Quantum Max Cut on a graph with 10 vertices and 13 edges

On 10 qubits, hᵢⱼ = (1 − SWAPᵢⱼ)/2 projects on a singlet. Bound the top eigenvalue λ of Σ hᵢⱼ over the 13 edges 1–2, 2–3, 2–4, 2–5, 3–4, 4–5, 5–6, 6–7, 6–9, 7–8, 7–9, 8–9, 9–10.

Bounds are rounded outwards (lower ones down, upper ones up). Percentages come from the printed bounds, and the share of λ that the matching achieves is rounded down.

Any state's score bounds λ from below. A maximum cut, {1,3,5,7,9} | {2,4,6,8,10}, misses 2–4, 7–9, and scores 11/2 as a product state. Singlets on the matching 1–2, 3–4, 5–6, 7–8, 9–10 leave 1/4 on the other edges, and score 5 + 8/4 = 7.

From above, a star of d edges has Σh ≤ (d+1)/2, so the positive parts of 2⟨h⟩ − 1 form a fractional matching. Its dual, yᵢ + yⱼ ≥ 1 with y = 1 on {2,4,5,7,9} (0 elsewhere), gives λ ≤ (13 + 5)/2 = 9.

Squares of Hermitian operators are nonnegative, and expand by h² = h and {hᵢⱼ, hᵢₖ} = (hᵢⱼ + hᵢₖ − hⱼₖ)/2. Images are under (1 10)(2 9)(3 8)(4 7)(5 6).
  (5 − 4h₁,₂ − h₂,₃ − 2h₂,₅)² = 25 − 18h₁,₂ − 6h₂,₃ − 11h₂,₅ − 2h₁,₃ − 4h₁,₅ − h₃,₅, weight 17, 2 images
  (10 − 7h₁,₂ − 3(h₂,₃ + h₂,₅) − h₂,₄)² = 100 − 66.5h₁,₂ − 34.5(h₂,₃ + h₂,₅) − 12.5h₂,₄ − 10.5(h₁,₃ + h₁,₅) − 3.5h₁,₄ − 1.5(h₃,₄ + h₄,₅) − 4.5h₃,₅, weight 10, 2 images
  (9 − 3h₂,₄ − 6h₃,₄ − 5h₄,₅)² = 81 − 28.5h₂,₄ − 48h₃,₄ − 42.5h₄,₅ − 9h₂,₃ − 7.5h₂,₅ − 15h₃,₅, weight 11, 2 images
  (5 − 2h₂,₅ − 3(h₄,₅ + h₅,₆))² = 25 − 10h₂,₅ − 13.5(h₄,₅ + h₅,₆) − 3(h₂,₄ + h₂,₆) − 4.5h₄,₆, weight 36, 2 images
  (3 − 2(h₂,₃ + h₂,₄ + h₃,₄))² = 9 − 6(h₂,₃ + h₂,₄ + h₃,₄), weight 71, 2 images
The weighted sum is ≥ 0, with constant 2×17×25 + 2×10×100 + 2×11×81 + 2×36×25 + 2×71×9 = 7710. Dropping non-edges, each coefficient of −h should reach 972:
  1–2, 9–10: 17×18 + 10×66.5 = 971, short by 1 each
  2–3, 8–9: 17×6 + 10×34.5 + 11×9 + 71×6 = 972
  2–4, 7–9: 10×12.5 + 11×28.5 + 36×3 + 71×6 = 972.5
  2–5, 6–9: 17×11 + 10×34.5 + 11×7.5 + 36×10 = 974.5
  3–4, 7–8: 10×1.5 + 11×48 + 71×6 = 969, short by 3 each
  4–5, 6–7: 10×1.5 + 11×42.5 + 36×13.5 = 968.5, short by 3.5 each
  5–6: 2×36×13.5 = 972
Since h ≤ 1, λ ≤ (7710 + 15)/972 < 7.9476.

Diagonalization certifies 7.54590 ≤ λ ≤ 7.54591. Measured from the lower end, the stars are 19% off and these squares 5.3%. At level k of a hierarchy, a semidefinite program finds the best sum of squares of degree-k polynomials in Paulis or swaps:
  Pauli level 1 (25 moments): λ ≤ 10.0001, 33% off
  swap level 1 (355 moments, 0.1 s): λ ≤ 7.5951, 0.65% off
  Pauli level 2 (355 moments, 0.2 s): λ ≤ 7.5518, 0.078% off
  swap level 1 plus products of two edges (923 moments, 1 s): λ ≤ 7.54591, <0.001% off

Uncertified ⟨h⟩ at swap level 1 (in brackets, the top eigenstate), for one edge of each symmetry class: 0.84 (0.87) on 1–2, 0.49 (0.45) on 2–3, 0.13 (0.12) on 2–4, 0.52 (0.52) on 2–5, 0.85 (0.87) on 3–4, 0.61 (0.59) on 4–5, 0.72 (0.69) on 5–6. The relaxation puts 4.007 on the 10 pairs within {1…5}, where a total spin ≥ 1/2 allows (5 − 1)(5 + 3)/8 = 4. That constraint with its symmetry images gives 7.5939, closing 2% of the gap.

Total spin 5 scores 0. For each lower total spin S, the top eigenvalue, and its bound from swap level 1 with ⟨hS²⟩ = S(S+1)⟨h⟩ imposed:
  S = 4, irrep [9,1], dimension 10 − 1 = 9: 2.652; bound 2.691
  S = 3, irrep [8,2], dimension 45 − 10 = 35: 5.100; bound 5.153
  S = 2, irrep [7,3], dimension 120 − 45 = 75: 6.405; bound 6.612
  S = 1, irrep [6,4], dimension 210 − 120 = 90: 7.309; bound 7.429
  S = 0, irrep [5,5], dimension 252 − 210 = 42: 7.546; bound 7.585
Only S = 0 has a bound reaching λ.

By the printed squares alone, the matching achieves 7/7.9476 ≥ 88.0% of λ.